Ground-state bootstrap of two coupled Kerr oscillators

Bosonic modes a and b have, with no cut-off on the number of quanta,
  H = a†²a² − a†a + b†²b² − b†b − 2(a†b†a + a†ab).
Bound its lowest eigenvalue E₀ on both sides.

Bounds, including derived ones, are rounded outwards (lower ones down, upper ones up). Widths, growth factors and percentages come from the printed numbers, and keep two significant digits.

H conserves a†a. Means are taken in a ground state, averaged over all phase rotations that fix H and complex conjugation, so they are real. The equations of motion are
  [a, H] = 2a†a² − 2b†a − 2ab − a
  [b, H] = 2b†b² − 2a†a − b
Stationarity, ⟨[O, H]⟩ = 0, gives
  O = b: 2⟨b†b²⟩ − 2⟨a†a⟩ − ⟨b⟩ = 0
  O = b²: 4⟨b†b³⟩ − 4⟨a†ab⟩ = 0
  O = a†ab: 2⟨a†b†ab²⟩ − 2⟨a†²a²⟩ − ⟨a†ab⟩ − 2⟨a†a⟩ = 0
No operator lowers the ground energy, so ⟨O†[H, O]⟩ ≥ 0:
  O = a: −2⟨a†²a²⟩ + 4⟨a†ab⟩ + ⟨a†a⟩ ≥ 0
  O = a†: 2⟨a†²a²⟩ − 4⟨a†ab⟩ + 3⟨a†a⟩ − 4⟨b⟩ − 1 ≥ 0
  O = b: −2⟨b†²b²⟩ + 2⟨a†ab⟩ + ⟨b†b⟩ ≥ 0
  O = b†: 2⟨b†²b²⟩ − 2⟨a†ab⟩ + 3⟨b†b⟩ − 1 ≥ 0
  O = a†b: 2⟨a†²b†a²b⟩ − 2⟨a†b†²ab²⟩ + 2⟨a†²a²b⟩ − 4⟨a†b†ab²⟩ + 4⟨a†b†ab⟩ − 2⟨b†²b²⟩ + 4⟨a†ab⟩ − 4⟨b†b²⟩ ≥ 0

For a short certificate, H equals −15.1 + v†Gv, where the positive pivots of G's Gaussian elimination show that it is a sum of squares:
  v = (b†b, a†a, b, b†, 1), G = [1, 0, 0.9146, −0.9146, −3.305; 0, 1, −1.515, −0.485, −1; 0.9146, −1.515, 3.491, 0, −2.33; −0.9146, −0.485, 0, 1.119, 3.2446; −3.305, −1, −2.33, 3.2446, 13.981], pivots ≈ 1.0, 1.0, 0.36, 0.018, 0.13
So E₀ ≥ −15.1. With squares only, the optimum has ⟨(a†a − 4)(a†a − 5)⟩ = −0.17, which no whole number of quanta allows. Imposing the sign of such products, near the mean numbers that diagonalization gives for the Kerr modes and their total, closes 22% of its distance from the best upper bound found below.

By themselves, squares O†O with O above degree 2 add nothing, since their leading terms can't cancel. They count in the rows that impose both ⟨O†O⟩ ≥ 0 and ⟨O†[H, O]⟩ ≥ 0, which do not use the products. The table has the least and greatest ⟨H⟩ that the constraints allow, for all O up to a degree, from exactly checked semidefinite duals. The width between them is relative to 4.99, the best upper bound's gain over the best coherent state, whose energy is about −9.757.

constraints | free moments | lower | upper | width | seconds
squares only | 13 | −14.911 | none | — | 0.04
squares and such products | 13 | −14.874 | none | — | 0.09
both, degree 2 | 18 | −14.911 | −0.33 | 2.9 | 0.08
both, degree 3 | 31 | −14.89 | −9.66 | 1.0 | 0.2
both, degree 4 | 47 | −14.89 | −14.673 | 0.043 | 0.5
both, degree 5 | 66 | −14.89 | −14.690 | 0.040 | 3
both, degree 6 | 88 | −14.761 | −14.690 | 0.014 | 13
both, degree 7 | 113 | −14.74217326 | −14.74217325 | 2.0×10⁻⁹ | 49

A trial state with 30 oscillator states a mode gives E₀ ≤ −14.74217325. With constraints left out at degree 6, each bound's distance from the opposite end of the best interval, [−14.74217326, −14.74217325], grows by the factor in brackets:

restriction | lower | upper
O above degree 2 only annihilates | −14.90 (×8.4) | −1.93 (×250)
O above degree 2 has at most one creation operator | −14.774 (×1.7) | −13.24 (×29)
no O above degree 2 mixes modes | −14.89 (×7.9) | −10.36 (×84)
⟨O†[H, O]⟩ ≥ 0 only to degree 5, stationarity kept | −14.769 (×1.4) | −14.690 (×1.0)
⟨O†O⟩ only to degree 5 | −14.761 (×1.0) | −14.690 (×1.0)

With ⟨H⟩ at most the trial state's energy, the constraints bound other means, beside uncertified values.

mean of | certified at degree 6 | an optimum with squares only
a†a | [4.56, 5.01] | 4.56
b†b | [3.29, 3.47] | 3.30
a†²a² | [16.4, 20.1] | 16.33
a†b†ab | [15.1, 17.4] | 15.06

The best coherent state, rounded to a = 2 and b = 1.7, gives E₀ ≤ −9.737. On the Fock states |5, 1⟩, |5, 2⟩, |5, 3⟩, |5, 4⟩, |5, 5⟩,
  H = [14, −10√2, 0, 0, 0; −10√2, 15, −10√3, 0, 0; 0, −10√3, 18, −20, 0; 0, 0, −20, 23, −10√5; 0, 0, 0, −10√5, 30],
and the vector (0.44, 0.84, 1, 0.82, 0.43) gives E₀ ≤ −12.9. The ratio ⟨a†²a²⟩/⟨a†a⟩² is in [0.65, 0.97], so the number distribution is narrower than Poisson's.